Anderson's cluster bound for the Ising model in a tilted field on the infinite square lattice

Each site is bonded to its four nearest neighbours. With Pauli matrices, H = Σ J ZᵢZⱼ − Σ h Xᵢ − Σ b Zᵢ. Enclose the ground-state energy per site, e₀, for
  (a) J = −1; h = 2; b = 1
  (b) J = −1; h = 2; b = 2
  (c) J = −1; h = 6; b = 2

Bounds are rounded outwards (lower ones down, upper ones up). Percentages come from the rounded numbers as printed.

(a) The lattice contains a star with four arms, with bonds 1–2, 1–3, 1–4, 1–5. Let K be the same model on this cluster, with J = −4; h = 8 on site 1 and 2 elsewhere; b = 4 on site 1 and 1 elsewhere. Its couplings total ΣJ = −16, Σh = 16, Σb = 8, which is what H has for 8 sites, counting half of each bond at a site. The lattice's symmetries reach every site and every bond, so all copies of K add up to a multiple of H. Hence e₀ is at least K's lowest level divided by that number of sites.

No off-diagonal element is positive, so by Perron–Frobenius some ground state is nonnegative and has every symmetry. Up to the site permutations (2 3 4 5) and (2 3), the amplitudes (with their weights) are ψ₁ on ↑↑↑↑↑ (1), ψ₂ on ↓↑↑↑↑ (1), ψ₃ on ↑↓↑↑↑ (4), ψ₄ on ↓↓↑↑↑ (4), ψ₅ on ↑↓↓↑↑ (6), ψ₆ on ↓↓↓↑↑ (6), ψ₇ on ↑↓↓↓↑ (4), ψ₈ on ↓↓↓↓↑ (4), ψ₉ on ↑↓↓↓↓ (1), ψ₁₀ on ↓↓↓↓↓ (1). The weight w counts the configurations that share an amplitude. K is symmetric for the squared norm Σ wψ², and ⟨K⟩ = Σ wψ(Kψ)/Σ wψ². On the amplitudes, K acts as
  (Kψ)₁ = −24ψ₁ − 8ψ₂ − 8ψ₃
  (Kψ)₂ = −8ψ₁ + 16ψ₂ − 8ψ₄
  (Kψ)₃ = −2ψ₁ − 14ψ₃ − 8ψ₄ − 6ψ₅
  (Kψ)₄ = −2ψ₂ − 8ψ₃ + 10ψ₄ − 6ψ₆
  (Kψ)₅ = −4ψ₃ − 4ψ₅ − 8ψ₆ − 4ψ₇
  (Kψ)₆ = −4ψ₄ − 8ψ₅ + 4ψ₆ − 4ψ₈
  (Kψ)₇ = −6ψ₅ + 6ψ₇ − 8ψ₈ − 2ψ₉
  (Kψ)₈ = −6ψ₆ − 8ψ₇ − 2ψ₈ − 2ψ₁₀
  (Kψ)₉ = −8ψ₇ + 16ψ₉ − 8ψ₁₀
  (Kψ)₁₀ = −8ψ₈ − 8ψ₉ − 8ψ₁₀
For any positive ψ, the lowest level is a weighted average of the entry-by-entry ratios Kψ/ψ, as the overlap of ψ with that nonnegative ground state shows. So the least ratio is a lower bound (Barta). ψ = (81, 16, 17, 5, 4, 2, 2, 2, 1, 2) gives Kψ = (−2208, −432, −464, −130, −108, −52, −30, −36, −16, −40), so e₀ ≥ (−464/17)/8 = −58/17 ≥ −3.4118.

For an upper bound, give every site the unnormalized amplitudes (5, 1) on ↑, ↓, with ⟨Z⟩ = 12/13 and ⟨X⟩ = 5/13. With 2 bonds per site, e₀ ≤ −2·(12/13)·(12/13) − 2·(5/13) − 12/13 = −574/169 ≤ −3.3964.

Hence −3.4118 ≤ e₀ ≤ −3.3964, a gap of 0.45% of the trial energy's depth below the spectrum's mean (at 0).

(b) The lattice contains a star with four arms, with bonds 1–2, 1–3, 1–4, 1–5. Let K be the same model on this cluster, with J = −2; h = 4 on site 1 and 1 elsewhere; b = 4 on site 1 and 1 elsewhere. Its couplings total ΣJ = −8, Σh = 8, Σb = 8, which is what H has for 4 sites.

Now
  (Kψ)₁ = −16ψ₁ − 4ψ₂ − 4ψ₃
  (Kψ)₂ = −4ψ₁ + 8ψ₂ − 4ψ₄
  (Kψ)₃ = −ψ₁ − 10ψ₃ − 4ψ₄ − 3ψ₅
  (Kψ)₄ = −ψ₂ − 4ψ₃ + 6ψ₄ − 3ψ₆
  (Kψ)₅ = −2ψ₃ − 4ψ₅ − 4ψ₆ − 2ψ₇
  (Kψ)₆ = −2ψ₄ − 4ψ₅ + 4ψ₆ − 2ψ₈
  (Kψ)₇ = −3ψ₅ + 2ψ₇ − 4ψ₈ − ψ₉
  (Kψ)₈ = −3ψ₆ − 4ψ₇ + 2ψ₈ − ψ₁₀
  (Kψ)₉ = −4ψ₇ + 8ψ₉ − 4ψ₁₀
  (Kψ)₁₀ = −4ψ₈ − 4ψ₉
ψ = (97, 16, 17, 4, 4, 2, 1, 1, 1, 1) gives Kψ = (−1684, −276, −295, −66, −60, −18, −15, −9, 0, −8), so e₀ ≥ (−1684/97)/4 = −421/97 ≥ −4.3403.

For an upper bound, give every site the unnormalized amplitudes (6, 1) on ↑, ↓, with ⟨Z⟩ = 35/37 and ⟨X⟩ = 12/37. With 2 bonds per site, e₀ ≤ −2·(35/37)·(35/37) − 2·(12/37) − 2·(35/37) = −5928/1369 ≤ −4.3301.

Hence −4.3403 ≤ e₀ ≤ −4.3301, a gap of 0.24% of the trial energy's depth below the spectrum's mean (at 0).

(c) The lattice contains a star with four arms, with bonds 1–2, 1–3, 1–4, 1–5. Let K be the same model on this cluster, with J = −2; h = 12 on site 1 and 3 elsewhere; b = 4 on site 1 and 1 elsewhere. Its couplings total ΣJ = −8, Σh = 24, Σb = 8, which is what H has for 4 sites.

Now
  (Kψ)₁ = −16ψ₁ − 12ψ₂ − 12ψ₃
  (Kψ)₂ = −12ψ₁ + 8ψ₂ − 12ψ₄
  (Kψ)₃ = −3ψ₁ − 10ψ₃ − 12ψ₄ − 9ψ₅
  (Kψ)₄ = −3ψ₂ − 12ψ₃ + 6ψ₄ − 9ψ₆
  (Kψ)₅ = −6ψ₃ − 4ψ₅ − 12ψ₆ − 6ψ₇
  (Kψ)₆ = −6ψ₄ − 12ψ₅ + 4ψ₆ − 6ψ₈
  (Kψ)₇ = −9ψ₅ + 2ψ₇ − 12ψ₈ − 3ψ₉
  (Kψ)₈ = −9ψ₆ − 12ψ₇ + 2ψ₈ − 3ψ₁₀
  (Kψ)₉ = −12ψ₇ + 8ψ₉ − 12ψ₁₀
  (Kψ)₁₀ = −12ψ₈ − 12ψ₉
ψ = (62, 27, 31, 17, 16, 11, 9, 8, 6, 7) gives Kψ = (−1688, −732, −844, −450, −436, −298, −240, −212, −144, −168), so e₀ ≥ (−109/4)/4 = −109/16 = −6.8125.

For an upper bound, give every site the unnormalized amplitudes (2, 1) on ↑, ↓, with ⟨Z⟩ = 3/5 and ⟨X⟩ = 4/5. With 2 bonds per site, e₀ ≤ −2·(3/5)·(3/5) − 6·(4/5) − 2·(3/5) = −6.72.

Hence −6.8125 ≤ e₀ ≤ −6.72, a gap of 1.4% of the trial energy's depth below the spectrum's mean (at 0).